# Bounds from the two-particle reduced Hamiltonian: 5 electrons in 5 orbitals of AsO at 1.80 Å

AsO, with its nuclei 1.80 Å apart along z. We keep 5 electrons in 5 localized ROHF/def2-TZVP orbitals of the doublet, and freeze the other 36. Filled in the mean field: 1 = s(As), 2 = σ(As–O). Half filled: 3 = px(As). Empty: 4 = πy*(As–O), 5 = σ*(As–O).

H = Σ h_pq E_pq + ½ Σ (pq|rs) (E_pq E_rs − δ_qr E_ps), where E_pq = a†_p↑ a_q↑ + a†_p↓ a_q↓. It is defined by these rounded integrals, in units of 5 millihartree, with h_pq = h_qp and (pq|rs) = (qp|rs) = (rs|pq). Any others are zero.
h11 = −428, h22 = −492, h33 = −342, h44 = −350, h55 = −324, h12 = −32, h15 = −22, h25 = 7
(11|11) = 96, (11|22) = 62, (11|33) = 79, (11|44) = 72, (11|55) = 68, (22|22) = 145, (22|33) = 66, (22|44) = 79, (22|55) = 104, (33|33) = 76, (33|44) = 66, (33|55) = 66, (44|44) = 75, (44|55) = 73, (55|55) = 87
(12|12) = 3, (13|13) = 16, (14|14) = 13, (15|15) = 9, (23|23) = 1, (24|24) = 3, (25|25) = 28, (34|34) = 4, (35|35) = 4, (45|45) = 4
(11|12) = −1, (11|15) = −5, (11|25) = 12, (22|12) = 6, (22|15) = 14, (22|25) = −30, (33|12) = 1, (33|15) = 2, (33|25) = 5, (44|12) = 2, (44|15) = 4, (44|25) = −4, (55|12) = 3, (55|15) = 7, (55|25) = −14
(12|15) = 5, (12|25) = 2, (13|23) = 1, (13|35) = 2, (14|24) = 1, (14|45) = 3, (15|25) = −3, (23|35) = 1

Proved bounds are rounded outwards, and the gaps between them come from the printed numbers. Means, estimates and other approximate numbers below are rounded one at a time, so a list of them can miss its exact total in the last digit, and one that shows as zero may just be small. The bounds and gains that are used to compare choices come from unrounded coefficients, so a proof with rounded ones can differ from them. Choices that are combined are tuned again together, so their gains do not simply add.

The aim is to bound the lowest energy E of 5 electrons from below, with a proof that diagonalizes only a two-particle matrix.

## A trial state

H is small enough to diagonalize numerically, so we use the ground state and its energy to choose a short trial state, allowing up to nine configurations and 36 determinants in all. For an upper bound, mix these configurations, where |↑↓↑02⟩ means a†_1↑ a†_2↓ a†_3↑ a†_5↑ a†_5↓ acting on the vacuum, and so on:
φ1 = |22↑00⟩
φ2 = |20↑02⟩
φ3 = |02↑20⟩
φ4 = |02↑02⟩
φ5 = |↑↓↑02⟩ − |↓↑↑02⟩
The determinant |22↑00⟩ has the energy −2·428 − 2·492 − 342 + 96 + 145 + 4·62 + 2·79 + 2·66 − 2·3 − 16 − 1 = −1426. By the Slater–Condon rules, the lower triangle of ⟨φi|H + 1426|φj⟩ is
φ1: 0
φ2: 28, 287
φ3: 13, 0, 189
φ4: 9, 3, 4, 303
φ5: 6, −47, 0, −33, 479
Take ψ = 50 φ1 − 5 φ2 − 3 φ3 − 2 φ4 − φ5. Then ⟨ψ|H + 1426|ψ⟩ = −10227 and ⟨ψ|ψ⟩ = 2540, so E ≤ −1426 − 10227/2540 ≤ −1430.02.

## Putting every pair in the lowest pair state

Each of N particles belongs to N − 1 pairs, so H is the sum over all pairs of M/(N − 1), where M = h(1) + h(2) + (N − 1) v(1, 2) is Coleman's reduced Hamiltonian for two particles, and v is the repulsion. If M's lowest eigenvalue is m, then M − m is a sum of projectors on pair states, each of which contributes the square of an operator that removes a pair. There are N(N − 1)/2 pairs, so E ≥ N m/2.

Write s12 for the singlet pair state of orbitals 1 and 2, t12 for their triplets, and so on. The diagonal of M is 2 h_pp + (N − 1)(pp|pp) for s_pp, and h_pp + h_qq + (N − 1)((pp|qq) ± (pq|pq)) for s_pq and t_pq. All eigenvalues below include the off-diagonal elements too, and were bounded in exact arithmetic.

With N = 5 electrons, the diagonal is
s11 −472, s12 −660, s13 −390, s14 −438, s15 −444, s22 −404, s23 −566, s24 −514, s25 −288, s33 −380, s34 −412, s35 −386, s44 −400, s45 −366, s55 −300
t12 −684, t13 −518, t14 −542, t15 −516, t23 −574, t24 −538, t25 −512, t34 −444, t35 −418, t45 −398
Its lowest singlet and triplet eigenvalues are at least −696.44 and −694.16, so E ≥ −2.5·696.44 = −1741.1.

The same can be done with the 5 holes. The completely filled state has the energy −623. Holes repel each other as electrons do, and their one-particle matrix is minus the Fock matrix of that state, h′_pq = −h_pq − Σ_r (2 (pq|rr) − (pr|rq)):
h′11 = −189, h′22 = −240, h′33 = −263, h′44 = −281, h′55 = −340, h′12 = 14, h′15 = −13, h′25 = 17

With N = 5 holes, the diagonal is
s11 6, s12 −169, s13 −72, s14 −130, s15 −221, s22 100, s23 −235, s24 −193, s25 −52, s33 −222, s34 −264, s35 −323, s44 −262, s45 −313, s55 −332
t12 −193, t13 −200, t14 −234, t15 −293, t23 −243, t24 −217, t25 −276, t34 −296, t35 −355, t45 −345
Its lowest singlet and triplet eigenvalues are at least −377.57 and −365.6, so E ≥ −623 − 2.5·377.57 = −1566.925.

Holes do better, so go on with holes. The bound is still about 136.9 below the upper bound.

## Limits on how the pairs can be distributed

From now on let s12 and t12 also stand for the mean numbers of hole pairs in those states, and n1 for the mean number of holes in orbital 1. Counting pairs gives 4 n1 = 2 s11 + Σ_q (s1q + t1q), over q ≠ 1. The bound lets all 10 pairs sit in one state, which fermions can't do. None of these quantities can be negative:
- 4 − Σ s, summed over all singlet states, which is half the excess of the total spin squared over its least value.
- 1 − n_p + s_pp, 2 − n_p − n_q + 2 s_pq and 6 − 3 n_p − 3 n_q + 2 t_pq, from squaring the operators that add a pair of holes (the D condition).
- n_p − 2 s_pp, n_p + s_pq − t_pq and 3 n_p − 3 s_pq − t_pq, from squaring the operators that flip a spin in p, or move a particle from p to q without or with a spin matrix (the G condition).
Subtracting any positive multiples of them from H only lowers it, and changes only the diagonal of M and a constant. Subtracting x s_pq or x t_pq lowers that element by 4x, and subtracting x n_p lowers each element by x for each of its particles in p.

Optimizing all 71 quantities together shows that they could raise the bound to about −1460.58 (computed, not proved), and we look for a short proof that comes close to that. We add a few quantities at a time, and stop when the rest would close little of the gap to the upper bound.

## Round 1

The bound so far would be reached by about these numbers of pairs, after sharing out any under 0.1 among the rest:
s11 = 0.13, s12 = 0.57, s15 = 0.73, s22 = 0.46, s55 = 8.11
They imply n ≈ (0.39, 0.37, 0.00, 0.00, 4.24), against (0.01, 0.02, 1.00, 1.99, 1.98) in ψ. That puts more than two holes in orbital 5. By itself a quantity can help only if it is negative for these numbers, and it can be used most heavily if it is nearly zero in ψ. Each table has a selection of the quantities not yet subtracted. Of those that are clearly negative, it has up to seven that are most negative compared with their effect on M, and any with Σ s. Of those that are clearly positive, it has the one that is smallest in ψ. The last column is what each quantity would add alone, with the best multiples (computed, not proved).

| quantity | for these numbers | in ψ | gain |
| --- | --- | --- | --- |
| 4 − Σ s | −6.00 | 0.00 | 18.0 |
| 1 − n3 + s33 | 1.00 | 0.00 | 0.0 |
| n5 − 2 s55 | −11.98 | 0.00 | 25.0 |
| 6 − 3 n1 − 3 n5 + 2 t15 | −7.88 | 0.06 | 36.2 |
| 2 − n2 − n5 + 2 s25 | −2.61 | 0.00 | 45.9 |
| 6 − 3 n2 − 3 n5 + 2 t25 | −7.83 | 0.01 | 43.1 |
| 6 − 3 n3 − 3 n5 + 2 t35 | −6.71 | 0.04 | 11.8 |
| 6 − 3 n4 − 3 n5 + 2 t45 | −6.71 | 0.00 | 29.2 |

Optimizing these together, and leaving out those that add little, leads us to subtract
19.8(1 − n3 + s33) + 34.4(2 − n2 − n5 + 2 s25) + 7.9(6 − 3 n2 − 3 n5 + 2 t25)

This leaves the constant 136 to pay, and the diagonal of M becomes
s11 6, s12 −110.9, s13 −52.2, s14 −130, s15 −162.9, s22 216.2, s23 −157.1, s24 −134.9, s25 −211, s33 −261.6, s34 −244.2, s35 −245.1, s44 −262, s45 −254.9, s55 −215.8
t12 −134.9, t13 −180.2, t14 −234, t15 −234.9, t23 −165.1, t24 −158.9, t25 −223, t34 −276.2, t35 −277.1, t45 −286.9
Its lowest singlet and triplet eigenvalues are at least −288.27 and −288.55, so E ≥ −623 − 2.5·288.55 − 136 = −1480.375.

## Round 2

The bound so far would be reached by about these numbers of pairs, after sharing out any under 0.1 among the rest:
s25 = 0.51, s55 = 0.18, t12 = 0.51, t15 = 2.2, t23 = 0.3, t25 = 1.54, t35 = 3.71, t45 = 1.05
They imply n ≈ (0.68, 0.72, 1.00, 0.26, 2.34).

| quantity | for these numbers | in ψ | gain |
| --- | --- | --- | --- |
| 4 − Σ s | 3.31 | 0.00 | 0.0 |
| 1 − n5 + s55 | −1.16 | 0.01 | 3.5 |
| 2 − n1 − n5 + 2 s15 | −1.02 | 0.02 | 0.8 |
| n1 + s15 − t15 | −1.52 | 0.00 | 1.0 |
| 2 − n3 − n5 + 2 s35 | −1.35 | 0.01 | 4.9 |
| n3 + s35 − t35 | −2.71 | 0.01 | 9.2 |
| n5 + s35 − t35 | −1.37 | 0.99 | 4.9 |
| n4 + s45 − t45 | −0.79 | 0.02 | 0.2 |

Optimizing these together with the ones subtracted earlier, and leaving out those that add little, leads us to subtract, in all,
10.2(1 − n3 + s33) + 2.4(1 − n5 + s55) + 32.5(2 − n2 − n5 + 2 s25) + 7.4(6 − 3 n2 − 3 n5 + 2 t25) + 3.8(n3 + s35 − t35)

This leaves the constant 122 to pay, and the diagonal of M becomes
s11 6, s12 −114.3, s13 −65.6, s14 −130, s15 −163.9, s22 209.4, s23 −173.9, s24 −138.3, s25 −200.2, s33 −250, s34 −257.6, s35 −274.7, s44 −262, s45 −255.9, s55 −227.4
t12 −138.3, t13 −193.6, t14 −234, t15 −235.9, t23 −181.9, t24 −162.3, t25 −223.4, t34 −289.6, t35 −276.3, t45 −287.9
Its lowest singlet and triplet eigenvalues are at least −289.43 and −289.61, so E ≥ −623 − 2.5·289.61 − 122 = −1469.025.

## Round 3

The bound so far would be reached by about these numbers of pairs, after sharing out any under 0.1 among the rest:
s11 = 0.17, s15 = 0.46, s25 = 0.29, s35 = 0.62, s44 = 0.23, s55 = 1.15, t12 = 0.31, t15 = 1.27, t23 = 0.18, t25 = 0.88, t34 = 1.55, t35 = 1.66, t45 = 1.23
They imply n ≈ (0.60, 0.42, 1.00, 0.81, 2.18).

| quantity | for these numbers | in ψ | gain |
| --- | --- | --- | --- |
| 4 − Σ s | 1.08 | 0.00 | 0.0 |
| 3 n1 − 3 s15 − t15 | −0.87 | 0.01 | 1.1 |
| n3 + s34 − t34 | −0.55 | 0.00 | 0.0 |
| n4 + s34 − t34 | −0.74 | 1.00 | 0.6 |
| 3 n3 − 3 s35 − t35 | −0.51 | 0.04 | 0.0 |
| 2 − n4 − n5 + 2 s45 | −0.99 | 0.00 | 2.7 |
| 6 − 3 n4 − 3 n5 + 2 t45 | −0.50 | 0.00 | 0.0 |
| n4 + s45 − t45 | −0.42 | 0.02 | 0.0 |

Optimizing these together with the ones subtracted earlier, and leaving out those that add little, leads us to subtract, in all,
6.4(1 − n3 + s33) + 5.5(1 − n5 + s55) + 4.6(3 n1 − 3 s15 − t15) + 32(2 − n2 − n5 + 2 s25) + 7.3(6 − 3 n2 − 3 n5 + 2 t25) + 4(n4 + s34 − t34) + 5.6(n3 + s35 − t35) + 1.6(3 n3 − 3 s35 − t35) + 4.1(2 − n4 − n5 + 2 s45)

This leaves the constant 127.9 to pay, and the diagonal of M becomes
s11 −21.6, s12 −128.9, s13 −89.8, s14 −143.7, s15 −116.1, s22 207.8, s23 −185.1, s24 −139, s25 −190.6, s33 −255.6, s34 −283.9, s35 −266.7, s44 −261.8, s45 −282.2, s55 −227
t12 −152.9, t13 −217.8, t14 −247.7, t15 −224.9, t23 −193.1, t24 −163, t25 −217, t34 −283.9, t35 −266.7, t45 −281.4
Its lowest singlet and triplet eigenvalues are at least −283.92 and −283.91, so E ≥ −623 − 2.5·283.92 − 127.9 = −1460.7.

## Where the slack is

As we saw, all the quantities together give about −1460.58. They only change the diagonal of M. The full D, Q and G conditions, whose squares also mix different orbitals, would give about −1430.83 with the same limit on the spin (both computed, not proved).

The lower bound is at most 30.68 below the upper bound. Evaluating each nonnegative part in ψ shows where that slack lies.

| part | slack |
| --- | --- |
| 6.4(1 − n3 + s33) | 0.00 |
| 5.5(1 − n5 + s55) | 0.07 |
| 4.6(3 n1 − 3 s15 − t15) | 0.05 |
| 32(2 − n2 − n5 + 2 s25) | 0.13 |
| 7.3(6 − 3 n2 − 3 n5 + 2 t25) | 0.09 |
| 4(n4 + s34 − t34) | 3.99 |
| 5.6(n3 + s35 − t35) | 0.07 |
| 1.6(3 n3 − 3 s35 − t35) | 0.06 |
| 4.1(2 − n4 − n5 + 2 s45) | 0.00 |
| the pairs above the lowest eigenvalue of M | 26.23 |
| rounding of the total and of the rows above | −0.01 |

## Result

So −1460.70 ≤ E ≤ −1430.02 is proved for this Hamiltonian. The window is 30.68 wide (about 153 millihartree). Diagonalizing in floating point gives E ≈ −1430.23, which isn't part of the proof.

# The same method for 5 electrons in 5 orbitals of AsO at 3.45 Å

AsO, with its nuclei 3.45 Å apart along z. We keep 5 electrons in 5 localized ROHF/def2-TZVP orbitals of the doublet, and freeze the other 36. Filled in the mean field: 1 = s(As), 2 = pz(As). Half filled: 3 = px(As). Empty: 4 = py(As), 5 = pz(O).

H = Σ h_pq E_pq + ½ Σ (pq|rs) (E_pq E_rs − δ_qr E_ps), where E_pq = a†_p↑ a_q↑ + a†_p↓ a_q↓. It is defined by these rounded integrals, in units of 5 millihartree, with h_pq = h_qp and (pq|rs) = (qp|rs) = (rs|pq). Any others are zero.
h11 = −446, h22 = −340, h33 = −346, h44 = −344, h55 = −158, h15 = −7, h25 = −25
(11|11) = 90, (11|22) = 77, (11|33) = 80, (11|44) = 79, (11|55) = 33, (22|22) = 74, (22|33) = 68, (22|44) = 67, (22|55) = 37, (33|33) = 79, (33|44) = 69, (33|55) = 31, (44|44) = 77, (44|55) = 31, (55|55) = 155
(12|12) = 17, (13|13) = 17, (14|14) = 17, (15|15) = 1, (23|23) = 4, (24|24) = 4, (25|25) = 4, (34|34) = 4
(11|15) = 2, (11|25) = 8, (22|15) = 1, (22|25) = 6, (33|15) = 2, (33|25) = 6, (44|15) = 2, (44|25) = 6, (55|12) = 6, (55|15) = −2, (55|25) = −17
(12|15) = 3, (12|25) = −1, (13|35) = 1, (14|45) = 1, (23|35) = 1, (24|45) = 1

The aim is to bound the lowest energy E of 5 electrons from below, with a proof that diagonalizes only a two-particle matrix.

## A trial state

H is small enough to diagonalize numerically, so we use the ground state and its energy to choose a short trial state, allowing up to nine configurations and 36 determinants in all. For an upper bound, mix these configurations, where |2↑↑↑0⟩ means a†_1↑ a†_1↓ a†_2↑ a†_3↑ a†_4↑ acting on the vacuum, and so on:
φ1 = |2↑↑↑0⟩
φ2 = |20↑↑↑⟩
The determinant |2↑↑↑0⟩ has the energy −2·446 − 340 − 346 − 344 + 90 + 2·77 + 2·80 + 2·79 + 68 + 67 + 69 − 17 − 17 − 17 − 4 − 4 − 4 = −1219. By the Slater–Condon rules, the lower triangle of ⟨φi|H + 1219|φj⟩ is
φ1: 0
φ2: −2, 45
Take ψ = 20 φ1 + φ2. Then ⟨ψ|H + 1219|ψ⟩ = −35 and ⟨ψ|ψ⟩ = 401, so E ≤ −1219 − 35/401 ≤ −1219.08.

## Putting every pair in the lowest pair state

All eigenvalues below include the off-diagonal elements too, and were bounded in exact arithmetic.

With N = 5 electrons, the diagonal is
s11 −532, s12 −410, s13 −404, s14 −406, s15 −468, s22 −384, s23 −398, s24 −400, s25 −334, s33 −376, s34 −398, s35 −380, s44 −380, s45 −378, s55 304
t12 −546, t13 −540, t14 −542, t15 −476, t23 −430, t24 −432, t25 −366, t34 −430, t35 −380, t45 −378
Its lowest singlet and triplet eigenvalues are at least −590.17 and −546.36, so E ≥ −2.5·590.17 = −1475.425.

The same can be done with the 5 holes. The completely filled state has the energy −641. Holes repel each other as electrons do, and their one-particle matrix is minus the Fock matrix of that state, h′_pq = −h_pq − Σ_r (2 (pq|rr) − (pr|rq)):
h′11 = −130, h′22 = −203, h′33 = −204, h′44 = −200, h′55 = −256, h′12 = −12, h′15 = −2, h′25 = 1

With N = 5 holes, the diagonal is
s11 100, s12 43, s13 54, s14 54, s15 −250, s22 −110, s23 −119, s24 −119, s25 −295, s33 −92, s34 −112, s35 −336, s44 −92, s45 −332, s55 108
t12 −93, t13 −82, t14 −82, t15 −258, t23 −151, t24 −151, t25 −327, t34 −144, t35 −336, t45 −332
Its lowest singlet and triplet eigenvalues are at least −340.15 and −338.4, so E ≥ −641 − 2.5·340.15 = −1491.375.

Electrons do better, so go on with electrons. The bound is still about 256.3 below the upper bound.

## Limits on how the pairs can be distributed

From now on let s12 and t12 also stand for the mean numbers of electron pairs in those states, and n1 for the mean number of electrons in orbital 1. Counting pairs gives 4 n1 = 2 s11 + Σ_q (s1q + t1q), over q ≠ 1. None of these quantities can be negative:
- 4 − Σ s, summed over all singlet states, which is half the excess of the total spin squared over its least value.
- 1 − n_p + s_pp, 2 − n_p − n_q + 2 s_pq and 6 − 3 n_p − 3 n_q + 2 t_pq, from squaring the operators that add a pair of electrons (the Q condition).
- n_p − 2 s_pp, n_p + s_pq − t_pq and 3 n_p − 3 s_pq − t_pq, from squaring the operators that flip a spin in p, or move a particle from p to q without or with a spin matrix (the G condition).
Subtracting x s_pq or x t_pq lowers that element by 4x, and subtracting x n_p lowers each element by x for each of its particles in p.

Optimizing all 71 quantities together shows that they could raise the bound to about −1263.51 (computed, not proved), and we look for a short proof that comes close to that.

## Round 1

The bound so far would be reached by about these numbers of pairs, after sharing out any under 0.1 among the rest:
s11 = 8.1, s22 = 0.66, s33 = 0.61, s44 = 0.63
They imply n ≈ (4.05, 0.33, 0.31, 0.32, 0.00), against (2.00, 1.00, 1.00, 1.00, 0.00) in ψ. That puts more than two electrons in orbital 1. The last column is what each quantity would add alone, with the best multiples (computed, not proved).

| quantity | for these numbers | in ψ | gain |
| --- | --- | --- | --- |
| 4 − Σ s | −6.00 | 1.50 | 65.7 |
| 1 − n1 + s11 | 5.05 | 0.00 | 0.0 |
| n1 − 2 s11 | −12.15 | 0.00 | 90.2 |
| 2 − n1 − n2 + 2 s12 | −2.38 | 0.00 | 50.5 |
| 6 − 3 n1 − 3 n2 + 2 t12 | −7.14 | 0.00 | 42.1 |
| 6 − 3 n1 − 3 n3 + 2 t13 | −7.07 | 0.00 | 47.3 |
| 6 − 3 n1 − 3 n4 + 2 t14 | −7.10 | 0.00 | 45.7 |
| 6 − 3 n1 − 3 n5 + 2 t15 | −6.15 | 0.00 | 87.8 |

Optimizing these together, and leaving out those that add little, leads us to subtract
200.1(1 − n1 + s11) + 104.3(n1 − 2 s11) + 16.3(2 − n1 − n2 + 2 s12)

This leaves the constant 232.7 to pay, and the diagonal of M becomes
s11 −273.8, s12 −412, s13 −291.9, s14 −293.9, s15 −355.9, s22 −351.4, s23 −381.7, s24 −383.7, s25 −317.7, s33 −376, s34 −398, s35 −380, s44 −380, s45 −378, s55 304
t12 −417.6, t13 −427.9, t14 −429.9, t15 −363.9, t23 −413.7, t24 −415.7, t25 −349.7, t34 −430, t35 −380, t45 −378
Its lowest singlet and triplet eigenvalues are at least −430.1 and −430.08, so E ≥ −2.5·430.1 − 232.7 = −1307.95.

## Round 2

The bound so far would be reached by about these numbers of pairs, after sharing out any under 0.1 among the rest:
s11 = 1.02, s22 = 0.24, s33 = 0.72, s44 = 0.9, t14 = 5.98, t34 = 1.14
They imply n ≈ (2.01, 0.12, 0.65, 2.23, 0.00).

| quantity | for these numbers | in ψ | gain |
| --- | --- | --- | --- |
| 1 − n3 + s33 | 1.08 | 0.00 | 0.0 |
| 1 − n4 + s44 | −0.33 | 0.00 | 0.4 |
| 6 − 3 n1 − 3 n3 + 2 t13 | −1.95 | 0.00 | 0.7 |
| 2 − n1 − n4 + 2 s14 | −2.24 | 0.00 | 11.4 |
| n1 + s14 − t14 | −3.98 | 1.00 | 1.9 |
| n4 + s14 − t14 | −3.75 | 0.00 | 2.4 |
| 6 − 3 n2 − 3 n4 + 2 t24 | −1.05 | 2.00 | 0.6 |
| 2 − n3 − n4 + 2 s34 | −0.88 | 0.00 | 3.3 |

Optimizing these together with the ones subtracted earlier, and leaving out those that add little, leads us to subtract, in all,
186.7(1 − n1 + s11) + 97.3(n1 − 2 s11) + 15.9(2 − n1 − n2 + 2 s12) + 19.1(2 − n1 − n4 + 2 s14) + 5.3(2 − n3 − n4 + 2 s34)

This leaves the constant 267.3 to pay, and the diagonal of M becomes
s11 −251.6, s12 −396.9, s13 −274.3, s14 −410, s15 −343.6, s22 −352.2, s23 −376.8, s24 −359.7, s25 −318.1, s33 −365.4, s34 −410.7, s35 −374.7, s44 −331.2, s45 −353.6, s55 304
t12 −405.7, t13 −410.3, t14 −393.2, t15 −351.6, t23 −408.8, t24 −391.7, t25 −350.1, t34 −400.3, t35 −374.7, t45 −353.6
Its lowest singlet and triplet eigenvalues are at least −410.7 and −410.7, so E ≥ −2.5·410.7 − 267.3 = −1294.05.

## Round 3

The bound so far would be reached by about these numbers of pairs, after sharing out any under 0.1 among the rest:
s11 = 1.02, s12 = 0.26, s14 = 0.1, s22 = 0.51, s33 = 1.2, s34 = 0.22, s44 = 0.25, t13 = 5.71, t23 = 0.73
They imply n ≈ (2.03, 0.50, 2.27, 0.21, 0.00).

| quantity | for these numbers | in ψ | gain |
| --- | --- | --- | --- |
| 1 − n4 + s44 | 1.05 | 0.00 | 0.0 |
| 6 − 3 n1 − 3 n2 + 2 t12 | −1.59 | 0.00 | 1.4 |
| 2 − n1 − n3 + 2 s13 | −2.29 | 0.00 | 23.0 |
| n1 + s13 − t13 | −3.68 | 1.00 | 6.0 |
| n3 + s13 − t13 | −3.45 | 0.00 | 7.4 |
| 6 − 3 n2 − 3 n3 + 2 t23 | −0.84 | 2.00 | 0.4 |
| 6 − 3 n3 − 3 n4 + 2 t34 | −1.41 | 2.00 | 1.3 |
| 6 − 3 n3 − 3 n5 + 2 t35 | −0.80 | 3.00 | 0.6 |

Optimizing these together with the ones subtracted earlier, and leaving out those that add little, leads us to subtract, in all,
169.9(1 − n1 + s11) + 89.6(n1 − 2 s11) + 15.5(2 − n1 − n2 + 2 s12) + 18(2 − n1 − n3 + 2 s13) + 17.7(2 − n1 − n4 + 2 s14)

This leaves the constant 272.3 to pay, and the diagonal of M becomes
s11 −231.8, s12 −387, s13 −398.5, s14 −398.4, s15 −336.5, s22 −353, s23 −364.5, s24 −366.8, s25 −318.5, s33 −340, s34 −362.3, s35 −362, s44 −344.6, s45 −360.3, s55 304
t12 −399, t13 −390.5, t14 −392.8, t15 −344.5, t23 −396.5, t24 −398.8, t25 −350.5, t34 −394.3, t35 −362, t45 −360.3
Its lowest singlet and triplet eigenvalues are at least −399.5 and −399.5, so E ≥ −2.5·399.5 − 272.3 = −1271.05.

## Round 4

This round allows every quantity subtracted earlier, including any since left out. With those, the best bound would be reached by about these numbers of pairs, after sharing out any under 0.1 among the rest:
s11 = 1.01, s12 = 1, s13 = 0.14, s14 = 0.31, s15 = 0.23, s22 = 0.8, s25 = 0.19, s33 = 0.49, s44 = 0.61, t12 = 4.32, t24 = 0.9
They imply n ≈ (2.01, 2.00, 0.28, 0.61, 0.11).

| quantity | for these numbers | in ψ | gain |
| --- | --- | --- | --- |
| 4 − Σ s | −0.78 | 1.50 | 1.5 |
| 1 − n3 + s33 | 1.21 | 0.00 | 0.0 |
| n1 + s12 − t12 | −1.32 | 1.00 | 2.3 |
| 3 n1 − 3 s12 − t12 | −1.31 | 3.01 | 1.2 |
| n2 + s12 − t12 | −1.32 | 0.00 | 3.2 |
| 3 n2 − 3 s12 − t12 | −1.31 | 0.00 | 3.2 |
| 6 − 3 n1 − 3 n3 + 2 t13 | −0.86 | 0.00 | 1.3 |
| 6 − 3 n1 − 3 n4 + 2 t14 | −1.84 | 0.00 | 1.7 |

Optimizing these together with the ones subtracted earlier, and leaving out those that add little, leads us to subtract, in all,
4.1(4 − Σ s) + 125.1(1 − n1 + s11) + 63.5(n1 − 2 s11) + 20.5(2 − n1 − n2 + 2 s12) + 2.6(3 n2 − 3 s12 − t12) + 19.6(2 − n1 − n3 + 2 s13) + 0.6(6 − 3 n1 − 3 n3 + 2 t13) + 19(2 − n1 − n4 + 2 s14)

This leaves the constant 263.3 to pay, and the diagonal of M becomes
s11 −263, s12 −391.2, s13 −400.5, s14 −400.1, s15 −329.1, s22 −342.2, s23 −347.5, s24 −351.9, s25 −304.9, s33 −316.8, s34 −341.2, s35 −342.2, s44 −325.6, s45 −342.6, s55 320.4
t12 −400.4, t13 −400.9, t14 −400.5, t15 −353.5, t23 −395.9, t24 −400.3, t25 −353.3, t34 −389.6, t35 −358.6, t45 −359
Its lowest singlet and triplet eigenvalues are at least −401.17 and −401.17, so E ≥ −2.5·401.17 − 263.3 = −1266.225.

## Where the slack is

As we saw, all the quantities together give about −1263.51. They only change the diagonal of M. The full D, Q and G conditions, whose squares also mix different orbitals, would give about −1219.17 with the same limit on the spin (both computed, not proved).

The lower bound is at most 47.15 below the upper bound.

| part | slack |
| --- | --- |
| 4.1(4 − Σ s) | 6.15 |
| 125.1(1 − n1 + s11) | 0.00 |
| 63.5(n1 − 2 s11) | 0.00 |
| 20.5(2 − n1 − n2 + 2 s12) | 0.00 |
| 2.6(3 n2 − 3 s12 − t12) | 0.00 |
| 19.6(2 − n1 − n3 + 2 s13) | 0.00 |
| 0.6(6 − 3 n1 − 3 n3 + 2 t13) | 0.00 |
| 19(2 − n1 − n4 + 2 s14) | 0.00 |
| the pairs above the lowest eigenvalue of M | 40.99 |
| rounding of the total and of the rows above | 0.01 |

## Result

So, rounding outwards, −1266.23 ≤ E ≤ −1219.08 is proved for this Hamiltonian. The window is 47.15 wide (about 236 millihartree). Diagonalizing in floating point gives E ≈ −1219.15, which isn't part of the proof.